Ground state of 13 particles with the Yukawa repulsion exp(−r)/r in a 2D harmonic trap

13 identical classical particles move in 2 dimensions, each with the energy U = ρ²/2 at distance ρ from the centre. Each of the 78 pairs adds v = exp(−r)/r, with r the straight-line distance. Enclose the lowest energy E₀ over all configurations.

Bounds, including the cost of any other n, are rounded outwards (lower ones down, upper ones up). Gaps come from the printed bounds, and shares of the gap are rounded so that they add up.

The tangent in r² at r = 1.82 gives v ≥ 0.21455 − 0.037896r² (rounded outwards). As Σ_pairs r² ≤ 13 Σρ², each particle is left with U − 0.492648ρ² ≥ 0, and E₀ ≥ 16.73. A regular 13-gon at ρ = 1.47 has the distances 0.704, 1.366, 1.95, 2.42, 2.749, 2.919. Unrounded, they give v = 0.703, 0.187, 0.0730, 0.0368, 0.0233, 0.0185, with U = 1.0805, so E₀ ≤ 27.59.

The best of 600 numerical descents (one mirror line), with its particles grouped by ρ, and with distances and energies from the unrounded positions:
particles | ρ | azimuths φ (°) | nearest r | ΣU | Σv within
4 | 0.67 to 0.68 | 40 130 220 311 | 0.949 | 0.9005 | 2.0214
9 | 1.55 to 1.69 | 0 40 81 120 161 200 241 280 321 | 1.02 to 1.1 | 11.8364 | 3.5111
Pairs between rows add 5.4737. The total, verified and rounded up, gives E₀ ≤ 23.7431.

Let K(x, x′) = Σ_m K_m(ρ, ρ′) cos m(φ − φ′). If each K_m is a positive semidefinite form in a few functions of ρ, then Σ_ij K, with i = j included, is a sum of squares. Subtracting it and sharing the one-body terms among the pairs gives E₀ ≥ 78 min [v − 2K(x, x′) + W(x) + W(x′)] with W = [U − K(x, x)]/12. With functions adapted to the trial configuration above, a semidefinite program picks K at sampled positions, and the minimum is then bounded rigorously on small cells, and far out by the growth of U. Its dual, the relaxed optimum, is a pair distribution that no configuration need have. The table gives its (uncertified) particle count and mean ρ in zones cut midway between the rows above. Gaps are relative to 13a|v′(a)| = 9.28, with a = 1.02 the median nearest distance.
functions for m = 0, 1, … | relaxed optimum | lower bound | gap | seconds
3 1 1 1 | 9.8 at 0.93, 3.2 at 1.87 | 19.34 | 47% | 4.2
4 2 2 1 1 | 3.84 at 0.68, 9.16 at 1.53 | 22.37 | 15% | 4.3
5 3 3 2 2 2 1 1 | 4.48 at 0.72, 8.52 at 1.63 | 23.555 | 2.0% | 6.1
6 5 4 4 4 3 3 2 2 1 1 1 | 4 at 0.67, 9 at 1.62 | 23.7316 | 0.12% | 9.7
8 7 6 6 5 5 5 4 4 3 3 2 2 2 1 1 1 | 4 at 0.67, 9 at 1.62 | 23.7369 | 0.067% | 13

A harmonic costs nothing on a thin ring where its own sum vanishes. On the trial's largest row, the unrounded angles give Σ_ij cos m(φ − φ′) = 9×10⁻⁵, 9×10⁻⁸, 2×10⁻⁵, 0.03, 0.05, 3×10⁻⁵, 3×10⁻⁶, 0.01, 80.65, 0.01, 8×10⁻⁷, 0.0004, 0.34, 0.42 for m = 1 to 14. Of the best kernel's gap of 0.0062 (with shares from unrounded values), 12% is the trial's Σ_ij K, led by m = 5 (4%) and m = 1 (3%). Passing from sampled positions to whole cells loses 69%, and the rest is pairs above the minimum.

The number n of particles with ρ < 1.125 is 4 in the trial and 4 in the best kernel's relaxed optimum. Once n is fixed, pairs with two, one or no particles there can have separate minima. For n = 4 a new kernel gives 6 × 0.3018714 + 36 × 0.3045264 + 36 × 0.3045515 ≥ 23.7380. One more kernel is made for n = 0 to 3 together and one for n = 5 to 13 together (41 s in all), and each n takes the best bound from any kernel, the earlier ones included:
n | E, at least
0 to 1 | 24.0370
2 | 23.9355
3 | 23.8247
4 | 23.7380
5 | 23.8053
6 | 23.8874
7 to 13 | 23.9667
Every ground state thus has n = 4, and any other n costs at least 0.062 more. In all, 23.7380 ≤ E₀ ≤ 23.7431, a gap of 0.055% against the tangent's 76%.